Barta's bound for the XXZ model on a polyhedron of 26 triangles and 3 quadrilaterals

For 18 spins 1/2, H = Σ (−SᵢˣSⱼˣ − SᵢʸSⱼʸ + SᵢᶻSⱼᶻ) over 45 bonds: the path 1–2–…–18, 1–3, 1–5, 1–6, 2–4, 2–6, 3–5, 4–6, 4–8, 4–9, 5–7, 5–9, 6–8, 7–9, 7–11, 8–12, 10–12, 10–15, 10–16, 11–13, 11–16, 12–15, 13–15, 13–16, 13–18, 14–17, 14–18, 15–17, 16–18. Bound the lowest energy E with total Sᶻ = 0, and the step from E to the lowest energy with Sᶻ = 1.

Bounds are rounded outwards (lower ones down, upper ones up) unless marked “about”. Errors and the step's range come from the printed bounds.

Every exchange element is −1/2, though the graph has odd loops, so E ≥ min Hψ/ψ for any ψ > 0 on the 48,620 configurations with 9 spins down. If a counts antiparallel bonds, ψ = 1 has Hψ/ψ = 11.25 − a. As a is at most 31 and averages 45×2×9×9/(18×17) = 405/17, −19.75 ≤ E ≤ −12.573.

Take ψ = tᵃ with t = 1.17. Exchanging an antiparallel bond's spins adds −½t^(the change in a) to the diagonal energy. The worst configuration at 12 of the 24 values of a:
a | configurations | down spins of the worst | Hψ/ψ
31 | 246 | {1,3,4,7,8,10,13,14,16} | −4.25 − ½(5 + 2t⁻¹ + 14t⁻² + 6t⁻³ + 4t⁻⁴) ≥ −15.659
29 | 1500 | {1,3,6,7,8,10,13,14,16} | −3.25 − ½(t² + t + 10 + 2t⁻¹ + 11t⁻² + 3t⁻³ + t⁻⁴) ≥ −15.596
27 | 4112 | {1,2,4,8,9,11,13,14,16} | −2.25 − ½(2t² + 2t + 17 + 2t⁻¹ + 4t⁻²) ≥ −15.605
25 | 6456 | {1,2,5,7,9,12,13,14,15} | −1.25 − ½(2t⁴ + 5t² + 3t + 12 + t⁻¹ + 2t⁻²) ≥ −15.460
23 | 6192 | {1,3,5,7,9,12,13,14,15} | −0.25 − ½(4t⁴ + 8t² + 4t + 7) ≥ −15.314
21 | 3724 | {1,2,6,7,8,12,13,14,15} | 0.75 − ½(6t⁴ + 2t³ + 10t² + 2t + 1) ≥ −14.988
19 | 1278 | {1,3,5,10…15} | 1.75 − ½(t⁸ + 6t⁴ + 8t² + 4t) ≥ −13.443
17 | 660 | {1,2,3,10…15} | 2.75 − ½(t⁸ + 2t⁶ + 8t⁴ + 4t² + 2t) ≥ −12.975
15 | 130 | {1,2,3,10,11,12,13,15,16} | 3.75 − ½(3t⁸ + 12t⁴) ≥ −12.761
13 | 84 | {1,4…11} | 4.75 − ½(2t⁵ + 3t⁴ + 2t³ + 2t² + 4) ≥ −5.224
11 | 24 | {1,2,4…9,14} | 5.75 − ½(3t⁸ + 4t² + 4) ≥ −4.255
9 | 12 | {1…7,9,10} | 6.75 − ½(t⁴ + 4t³ + 2t² + 2) ≥ 0.240
The other values of a give at least −15.508, so E ≥ −15.659. Raising t worsens the row a = 27, and lowering it a = 31. Numerically, those values of a hold 19% and 5.8% of the true state's weight.

For comparison, H is half the sum of the stars of 4, 5 and 6 bonds around every site, with the minima −(4 + 2)/4, −(5 + 2)/4 and −(6 + 2)/4, so E ≥ ½(−6×1.5 − 6×1.75 − 6×2) = −15.75.

The eigenvector certifies −14.56225 ≤ E ≤ −14.56224. Barta's and Rayleigh's bounds, each optimized, with parameters counted after symmetry and errors relative to that upper end:
  tᵃ (1 parameter, 0.2 s): −15.606 (7.2%) and −14.274 (2.0%)
  a factor per bond (6 parameters, 0.3 s): −15.437 (6.0%) and −14.312 (1.7%)
  + pairs at distance 2 (12 parameters, 0.6 s): −15.096 (3.7%) and −14.5550 (0.050%)
  + all pairs (18 parameters, 0.5 s): −15.025 (3.2%) and −14.5556 (0.046%)
Rayleigh's best t is about 1.241, and at its unrounded value Barta's bound is about −18.9.

With 8 spins down, such functions give [−14.768, −14.2726]. So by them alone the step lies between −14.768 + 14.5556 = −0.2124 and −14.2726 + 15.025 = 0.7524, which doesn't even show its sign. That sector's eigenvector certifies [−14.28046, −14.28045], and the two eigenvectors narrow the difference to [0.28178, 0.2818].